Order of two Bloch levels at Y in an orthorhombic lattice with space group Pban

A particle in the infinite continuum has H = −∇² + V, with

V = −0.2 C₁ + 0.4 C₂ − 0.1 C₃
C₁ = cos z
C₂ = sin x sin y cos z
C₃ = sin 2x cos y sin z

The coordinates are the phases bᵢ·r of the cell's reciprocal basis, so ∇² = ∂x² + 0.75∂y² + 1.25∂z², with energies in units of ħ²b₁²/2m. Reciprocal vectors G = (h, j, l) have integer entries, and |G|² = h² + 0.75j² + 1.25l².

At Bloch vector k = (0, 1/2, 0), sector A is odd under (x, y, z) → (x + π, −y, z) and (−x + π, y, −z). Sector B is odd under (−x + π, −y + π, z) and (x, −y + π, −z). Bound their lowest levels, E_A and E_B, and Δ = E_B − E_A.

Bounds are rounded outwards (lower ones down, upper ones up), and each term in a sum's upper bound is rounded up. Percentages and bounds on Δ come from the printed numbers.

Term by term V ≥ −(0.2×1 + 0.4×1 + 0.1×1) = −0.7, and subdividing the cell proves V ≥ v = −0.601.

Sector A has symmetrized waves of kinetic energy 1.1875, 1.4375, 2.4375, …, of which 13 are needed.

function | kinetic energy t | mean square
f₁ = cos x cos(y/2) | 1.1875 | 1/4
f₂ = cos(x + z) cos(y/2) | 2.4375 | 1/4
f₃ = cos(x − z) cos(y/2) | 2.4375 | 1/4
f₄ = cos(x + z) cos(3y/2) | 3.9375 | 1/4
f₅ = cos(x − z) cos(3y/2) | 3.9375 | 1/4
f₆ = sin(2x + z) sin(y/2) | 5.4375 | 1/4
f₇ = sin(2x − z) sin(y/2) | 5.4375 | 1/4
f₈ = sin(2x + z) sin(3y/2) | 6.9375 | 1/4
f₉ = sin(2x − z) sin(3y/2) | 6.9375 | 1/4
f₁₀ = cos(3x + z) cos(y/2) | 10.4375 | 1/4
f₁₁ = cos(3x − z) cos(y/2) | 10.4375 | 1/4
f₁₂ = cos(3x + z) cos(3y/2) | 11.9375 | 1/4
f₁₃ = cos(3x − z) cos(3y/2) | 11.9375 | 1/4

C₁f₁ = (1/2) f₂ + (1/2) f₃
C₂f₁ = (1/8) f₆ + (1/8) f₇ + (1/8) f₈ + (1/8) f₉
C₃f₁ = −(1/8) f₂ + (1/8) f₃ − (1/8) f₄ + (1/8) f₅ − (1/8) f₁₀ + (1/8) f₁₁ − (1/8) f₁₂ + (1/8) f₁₃
Vf₁ = −0.0875 f₂ − 0.1125 f₃ + 0.0125 f₄ − 0.0125 f₅ + 0.05 f₆ + 0.05 f₇ + 0.05 f₈ + 0.05 f₉ + 0.0125 f₁₀ − 0.0125 f₁₁ + 0.0125 f₁₂ − 0.0125 f₁₃

So f₁ has energy θ = 1.1875, and squared couplings (after normalization) w₂ = 0.0875² = 49/6400, w₃ = 0.1125² = 81/6400, w₄ = 0.0125² = 1/6400, w₅ = 0.0125² = 1/6400, w₆ = 0.05² = 0.0025, w₇ = 0.05² = 0.0025, w₈ = 0.05² = 0.0025, w₉ = 0.05² = 0.0025, w₁₀ = 0.0125² = 1/6400, w₁₁ = 0.0125² = 1/6400, w₁₂ = 0.0125² = 1/6400 and w₁₃ = 0.0125² = 1/6400. W = V − v is nonnegative with mean 0.601 in f₁, so Cauchy–Schwarz gives W ≥ |Wf₁⟩⟨Wf₁|/⟨f₁, Wf₁⟩ (Aronszajn). This rank-one term lifts the lowest level of −∇² + v from 0.5865 to at least E, for any E between that and the next level, 0.8365, at which Σ w/(t + v − E) ≤ 0.601²/(E − 0.5865) − 0.601. At E = 0.83 the left side is 0.0203125/1.0065 + 0.0003125/2.5065 + 0.005/4.0065 + 0.005/5.5065 + 0.0003125/9.0065 + 0.0003125/10.5065 ≤ 0.021 + 0.001 + 0.002 + 0.001 + 0.001 + 0.001 = 0.027 and the right is at least 0.882, so E_A ≥ 0.83. V averages 0 in f₃, so f₁ + u f₃ has energy (1.1875 − 0.225 u + 2.4375 u²)/(1 + u²), and u = 0.089 gives E_A ≤ 1.18.

Sector B starts at t = 0.1875, 1.1875, 1.4375, …, of which ten are needed.

function | t | mean square
g₁ = cos(y/2) − sin(y/2) | 0.1875 | 1
g₂ = cos(y/2) cos z − sin(y/2) cos z | 1.4375 | 1/2
g₃ = sin(x + z) sin(y/2) − sin(x − z) cos(y/2) | 2.4375 | 1/2
g₄ = sin(x + z) cos(y/2) − sin(x − z) sin(y/2) | 2.4375 | 1/2
g₅ = sin(x + z) sin(3y/2) + sin(x − z) cos(3y/2) | 3.9375 | 1/2
g₆ = sin(x + z) cos(3y/2) + sin(x − z) sin(3y/2) | 3.9375 | 1/2
g₇ = cos(2x + z) cos(y/2) − cos(2x − z) sin(y/2) | 5.4375 | 1/2
g₈ = cos(2x + z) sin(y/2) − cos(2x − z) cos(y/2) | 5.4375 | 1/2
g₉ = cos(2x + z) cos(3y/2) + cos(2x − z) sin(3y/2) | 6.9375 | 1/2
g₁₀ = cos(2x + z) sin(3y/2) + cos(2x − z) cos(3y/2) | 6.9375 | 1/2

C₁g₁ = g₂
C₂g₁ = (1/4) g₃ − (1/4) g₄ + (1/4) g₅ + (1/4) g₆
C₃g₁ = −(1/4) g₇ − (1/4) g₈ − (1/4) g₉ + (1/4) g₁₀
Vg₁ = −0.2 g₂ + 0.1 g₃ − 0.1 g₄ + 0.1 g₅ + 0.1 g₆ + 0.025 g₇ + 0.025 g₈ + 0.025 g₉ − 0.025 g₁₀

Here θ = 0.1875, and w₂ = 0.2²/2 = 0.02, w₃ = 0.1²/2 = 0.005, w₄ = 0.1²/2 = 0.005, w₅ = 0.1²/2 = 0.005, w₆ = 0.1²/2 = 0.005, w₇ = 0.025²/2 = 0.0003125, w₈ = 0.025²/2 = 0.0003125, w₉ = 0.025²/2 = 0.0003125 and w₁₀ = 0.025²/2 = 0.0003125. Now W has mean 0.601, and E = 0.151 lies between −0.4135 and 0.5865. The sum is 0.02/0.6855 + 0.01/1.6855 + 0.01/3.1855 + 0.000625/4.6855 + 0.000625/6.1855 ≤ 0.0292 + 0.0060 + 0.0032 + 0.0002 + 0.0002 = 0.0388, against 0.601²/0.5645 − 0.601 ≥ 0.0388, so E_B ≥ 0.151. V averages 0 in g₂, so g₁ + u g₂ has energy (0.1875 − 0.2 u + 0.71875 u²)/(1 + 0.5 u²), and u = 0.16 gives E_B ≤ 0.172.

So far −1.029 ≤ Δ ≤ −0.658, which already puts B lower. Now let P project on a sector's n functions of least kinetic energy, listed above or not. Ritz's upper bound ignores the rest. Schur's lower bound keeps the couplings to them, but lowers V to −0.601 among them. Aronszajn's lowers W = V + 0.601 ≥ 0 to WP(PWP)⁻¹PW, and also bounds the second level, which Temple's inequality needs.

sector | n | Ritz (upper) | Schur | Aronszajn | Temple | (upper − best lower)/splitting | time
A | 1 | 1.19 | 0.83 | 0.83 | no bound | 36% | 5 ms
A | 4 | 1.1715 | 1.1688 | 1.1688 | 1.1287 | 0.27% | 5 ms
A | 9 | 1.1714 | 1.1688 | 1.1689 | 1.1298 | 0.25% | 6 ms
A | 22 | 1.169245 | 1.169163 | 1.169163 | 1.166456 | 0.0082% | 8 ms
A | 49 | 1.16916937 | 1.16916869 | 1.16916870 | 1.16913605 | 6.7×10⁻⁵% | 14 ms
B | 1 | 0.188 | 0.149 | 0.151 | 0.084 | 3.7% | 5 ms
B | 3 | 0.1716 | 0.1619 | 0.1622 | 0.1478 | 0.94% | 5 ms
B | 7 | 0.1670 | 0.1635 | 0.1635 | 0.1548 | 0.35% | 5 ms
B | 17 | 0.16417 | 0.16400 | 0.16401 | 0.16319 | 0.016% | 7 ms
B | 39 | 0.1640236 | 0.1640221 | 0.1640221 | 0.1640083 | 0.00015% | 11 ms

Hence −1.00514727 ≤ Δ ≤ −1.00514510, and B is lower. Among all the levels at this k (uncertified), E_A is shared by bands 5 and 6 and E_B is shared by bands 1 and 2.

First-order perturbation theory gives Δ = −1. Second order gives 1.1875 − 0.0203125/1.25 − 0.0003125/2.75 − 0.005/4.25 − 0.005/5.75 − 0.0003125/9.25 − 0.0003125/10.75 ≈ 1.169027 for A, which is provably too low, by about 0.014% of |Δ|. For B it gives 0.1875 − 0.02/1.25 − 0.01/2.25 − 0.01/3.75 − 0.000625/5.25 − 0.000625/6.75 ≈ 0.164177, which is provably too high, by about 0.015% of |Δ|.

Against E_A ≈ 1.169169, at n = 9 the Ritz value, 1.171324, is 0.002155 too high and the Schur bound, 1.168885, is 0.000284 too low. The omitted part of the state has mean kinetic energy 6.1 and mean potential −0.05 (uncertified), where the bound assumes −0.601. Giving every omitted function the least of their kinetic energies, 5.1875, makes the Schur bound 1.168159, which multiplies its error by 3.6. Using the floor −0.7 instead makes the Schur bound 1.168827, which multiplies its error by 1.2.